Is there a bond in the 5dπ state of FH⁹⁺?

An electron in ℝ³ has H = −½Δ − 9/r_A − 1/r_B in atomic units, with A and B fixed R apart. In ξ = (r_A+r_B)/R and η = (r_B−r_A)/R, the level that becomes 5d in the united atom, 5dπ, has axial angular momentum m = 1, 2 nodes in ξ and one node in η. With its energy E(R), does W = E + 9/R have a well, or dip under its limit at infinite R?

Bounds are rounded outwards (lower ones down, upper ones up), with distances after "good to" rounded up. The percentage and the limit on t come from the printed numbers, and are rounded down.

4pπ and 5dπ never cross, so at large R they end at −81/32 (n = 4 on A) and −81/50 (n = 5 on A), 5dπ with parabolic numbers n₁ = 2, n₂ = 1. There W ≈ −81/50 + 8/R + 5/(6R²) + 25/(9R³) (uncertified), which repels at long range through the charges 1 and 8 of the fragments.

With E = −2p²/R², 2r_Ar_B(H−E) is the sum of X = −∂(ξ²−1)∂ + 1/(ξ²−1) + p²(ξ²−1) − 10Rξ on ξ > 1 and Y = −∂(1−η²)∂ + 1/(1−η²) + p²(1−η²) − 8Rη on |η| < 1. X's third eigenvalue α and Y's second β grow with p and cancel at the level, so 5dπ lies above a trial energy exactly when α + β > 0 there. On Laguerre and Legendre series, X and Y are diagonal plus a sum of squares. Dropping the squares beyond a cut gives exact floors under α and β, and zeroing the coefficients beyond it gives ceilings. At R = 45.1, cuts at N Laguerre and L Legendre terms give:
N | L | W ≥ | W ≤ | above −81/50?
4 | 15 | −1.875 | −1.250 | undecided
4 | 17 | −1.678 | −1.344 | undecided
4 | 19 | −1.595 | −1.400 | yes
4 | 21 | −1.498 | −1.428 | yes
4 | 24 | −1.449 | −1.440 | yes
4 | 27 | −1.443 | −1.442 | yes

By the virial theorem the product RE falls as R grows, with slope −⟨−½Δ⟩. So a floor under E at R keeps W ≥ −81/50 inwards as far as (RE + 9)/(−81/50). From R = 50:
E(50) ≥ −1.64, so RW ≥ 50×(−1.64) + 9 = −73, good to 45.1.
E(45.1) ≥ −1.65, so RW ≥ 45.1×(−1.65) + 9 = −65.415, good to 40.4.
E(40.4) ≥ −1.65, so RW ≥ 40.4×(−1.65) + 9 = −57.66, good to 35.6.
E(35.6) ≥ −1.65, so RW ≥ 35.6×(−1.65) + 9 = −49.74, good to 30.8.
E(30.8) ≥ −1.66, so RW ≥ 30.8×(−1.66) + 9 = −42.128, good to 26.1.
E(26.1) ≥ −1.66, so RW ≥ 26.1×(−1.66) + 9 = −34.326, good to 21.2.
E(21.2) ≥ −1.67, so RW ≥ 21.2×(−1.67) + 9 = −26.404, good to 16.3.
E(16.3) ≥ −1.68, so RW ≥ 16.3×(−1.68) + 9 = −18.384, good to 11.4.
E(11.4) ≥ −1.71, so RW ≥ 11.4×(−1.71) + 9 = −10.494, good to 6.5.
E(6.5) ≥ −1.75, so RW ≥ 6.5×(−1.75) + 9 = −2.375, good to 1.5.
E(1.5) ≥ −1.94, so RW ≥ 1.5×(−1.94) + 9 = 6.09, which isn't negative.
These 11 steps (0.2 s) prove W ≥ −81/50 for all R ≤ 50. They exclude neither a well above −81/50 nor one beyond 50. The 8/R alone would allow steps of 8/(81/50) ≈ 4.94; the first is 4.9, and the shortest but the last 4.7.

At R = 45.1, E ≤ −1.6417 lies at least 0.0217 under −81/50, which is at least 10.8% of the repulsion 9/45.1. Multiplying both charges by t and dividing R by t multiplies E by t² and the repulsion by t³, so 5dπ would dip under its limit for t < 0.108.